A contact force in a quadratic potential

(a) A particle on the line has H = −d²/dx² − δ(x) + V with V = x²/4 (ħ²/2m = 1). Enclose its lowest energy E₀.
(b) As in (a), with H = −d²/dx² − 4δ(x) + V.

Bounds are rounded outwards (lower ones down, upper ones up). Gaps and percentages come from the rounded numbers as printed.

(a) The ground state is even, so work on x > 0. The energy is ∫(ψ′² + Vψ²) − (1/2)ψ(0)². Completing the square with any W gives ∫((ψ′ + Wψ)² + Uψ²), with U = V + W′ − W², plus a boundary term. The boundary term is (W(0) − 1/2)ψ(0)², so W(0) = 1/2 gives E₀ ≥ inf U.

For W = 1/2, U = x²/4 − 1/4, and
  U + 1/4 = x²/4 ≥ 0
so E₀ ≥ −1/4 = −0.25.

With W = 1/2 + ax, inf U is largest near a = 0.262. For W = 1/2 + x/4, U = x²/4 + 1/4 − (x²/16 + x/4 + 1/4), and
  U + 1/12 = 3x²/16 − x/4 + 1/12 = (3/16)(x − 2/3)² ≥ 0
so E₀ ≥ −1/12 > −0.084.

Upper bound. In this form of the energy a trial state needs no condition at 0. Take ψ = (1 + x)φ with φ = e^(−4x/3), so that ψ′/φ = −4x/3 − 1/3. Averaging over the normalized φ², ⟨xⁿ⁺¹⟩/⟨xⁿ⟩ = 3(n + 1)/8, so ⟨x⟩ = 3/8, ⟨x²⟩ = 9/32, ⟨x³⟩ = 81/256 and ⟨x⁴⟩ = 243/512. Then
  norm = ⟨x² + 2x + 1⟩ = 9/32 + 3/4 + 1 = 65/32
  kinetic = ⟨16x²/9 + 8x/9 + 1/9⟩ = 1/2 + 1/3 + 1/9 = 17/18
  potential = ⟨x⁴/4 + x³/2 + x²/4⟩ = 243/2048 + 81/512 + 9/128 = 711/2048
Also ψ(0)²/∫φ² = 8/3, so E₀ ≤ (17/18 + 711/2048 − 4/3)/(65/32) = −769/37440 < −0.020.

So −0.084 ≤ E₀ ≤ −0.020, a gap of 29% of the height above the sum of min V and the bare contact level (0.220). Numerically (uncertified) E₀ ≈ −0.0296. On the same scale the lower bounds −0.250 and −0.084 miss it by 100% and 25%, and the upper by 4.4%.

(b) The energy is ∫(ψ′² + Vψ²) − 2ψ(0)². The boundary term is (W(0) − 2)ψ(0)², so W(0) = 2 gives E₀ ≥ inf U.

For W = 2, U = x²/4 − 4, and
  U + 4 = x²/4 ≥ 0
so E₀ ≥ −4.

With W = 2 + ax, inf U is largest near a = 0.0310. For W = 2 + x/30, U = x²/4 + 1/30 − (x²/900 + 2x/15 + 4), and
  U + 3347/840 = 56x²/225 − 2x/15 + 1/56 = (56/225)(x − 15/56)² ≥ 0
so E₀ ≥ −3347/840 > −3.98453.

Upper bound. Take ψ = (1 + x/4)φ with φ = e^(−9x/4), so that ψ′/φ = −9x/16 − 2. Averaging over the normalized φ², ⟨xⁿ⁺¹⟩/⟨xⁿ⟩ = 2(n + 1)/9, so ⟨x⟩ = 2/9, ⟨x²⟩ = 8/81, ⟨x³⟩ = 16/243 and ⟨x⁴⟩ = 128/2187. Then
  norm = ⟨x²/16 + x/2 + 1⟩ = 1/162 + 1/9 + 1 = 181/162
  kinetic = ⟨81x²/256 + 9x/4 + 4⟩ = 1/32 + 1/2 + 4 = 145/32
  potential = ⟨x⁴/64 + x³/8 + x²/4⟩ = 2/2187 + 2/243 + 2/81 = 74/2187
Also ψ(0)²/∫φ² = 9/2, so E₀ ≤ (145/32 + 74/2187 − 9)/(181/162) < −3.96937.

So −3.98453 ≤ E₀ ≤ −3.96937, a gap of 50% of the height above the sum of min V and the bare contact level (0.0305). Numerically (uncertified) E₀ ≈ −3.969512. On the same scale the lower bounds −4.00000 and −3.98453 miss it by 100% and 49%, and the upper by 0.47%.